Inner projections for two electrons on a sphere around a magnetic monopole

Two electrons on a sphere that is pierced evenly by four flux quanta have H = ½(π₁² + π₂²) + V, with V = 2/r along the chord r, for unit radius. For a radius of 2 bohr the energy is E/4 hartree. The π are kinetic momenta, every Landau level is kept, and there is no Zeeman term. E is the lowest level with total angular momentum 0, whose states are spatially symmetric.

Bounds are rounded outwards (lower ones down, upper ones up). Gaps come from the printed numbers.

Write the state as f(r) times the free state in the lowest Landau level. On f, H = 2 + K + V, and means ⟨…⟩ have the weight r⁹ on [0, 2]. Here Krᵏ = ¼k(k + 10) rᵏ − k(k + 8) rᵏ⁻², so Kr = −9/r + (11/4)r and Kr² = −20 + 6r². Its levels are 0, 6, 14, … ⟨Krᵏ⟩ = 0 and ⟨r⟩ = 20/11 give ⟨r⁻¹⟩ = 5/9, ⟨r²⟩ = 10/3, ⟨r³⟩ = 80/13, ⟨r⁴⟩ = 80/7 and ⟨r⁵⟩ = 64/3.

Schwarz's inequality gives V ≥ |g⟩⟨g|/⟨g²/V⟩ for any g. Choosing g = (K − ε)f makes this weaker repulsion solvable: it lifts as many of K's levels above ε as the quadratic form G = ⟨fg⟩ + ⟨g²/V⟩ has negative directions. Try f = 1 + (2/9)r, with Kf = −2/r + (11/18)r and 1/V = r/2:
⟨f²⟩ = ⟨1 + (4/9)r + (4/81)r²⟩ = 1 + 80/99 + 40/243 = 5273/2673
⟨f Kf⟩ = ⟨−2/r − 4/9 + (11/18)r + (11/81)r²⟩ = −10/9 − 4/9 + 10/9 + 110/243 = 2/243
⟨rf²⟩ = ⟨r + (4/9)r² + (4/81)r³⟩ = 20/11 + 40/27 + 320/1053 = 41740/11583
⟨rf Kf⟩ = ⟨−2 − (4/9)r + (11/18)r² + (11/81)r³⟩ = −2 − 80/99 + 55/27 + 880/1053 = 749/11583
⟨r(Kf)²⟩ = ⟨4/r − (22/9)r + (121/324)r³⟩ = 20/9 − 40/9 + 2420/1053 = 80/1053.
So G ≈ 0.046217 − 2.0374ε + 1.8018ε², negative from 0.023 to 1.108. Hence E − 2 ≥ 1.107. This f has the exact cusp, so (K + V)f = 4/9 + (11/18)r, with mean 1.10905 and variance 0.00186. Temple's bound with the free level 6 is 1.108.

At ε = 1.108, one level must be lifted:
f = 1 + 0.2r − 0.013r²
g = −1.8/r − 0.848 + 0.3284r − 0.063596r²
⟨fg⟩ ≈ ⟨−1.8/r − 1.208 + 0.1822r + 0.013108r² − 0.0169884r³ + 0.000826748r⁴⟩ ≈ −1.92813
⟨g²/V⟩ ≈ ⟨1.62/r + 1.5264 − 0.231568r − 0.16401r² + 0.107853r³ − 0.0208849r⁴ + 0.00202223r⁵⟩ ≈ 1.92683.
G ≈ −0.00130 < 0, so E − 2 ≥ 1.108. Bazley's projection on 1, 2, 4, 8 and 16 of K's eigenfunctions gives 1.1000, 1.10828, 1.108737, 1.10874725 and 1.108747359.

Building f from the first n of 1, r, r², …, with Rayleigh–Ritz in the same, encloses E − 2. Gaps are relative to V's shift of this level, about 1.11.
n | lower | upper | gap | time
2 | 1.108724 | 1.108751 | 0.0024% | 9 ms
3 | 1.10874718 | 1.10874738 | 1.8×10⁻⁵% | 10 ms
4 | 1.1087473578 | 1.1087473599 | 1.9×10⁻⁷% | 10 ms
So, with Bazley's lower bound, 3.108747359 ≤ E ≤ 3.1087473599.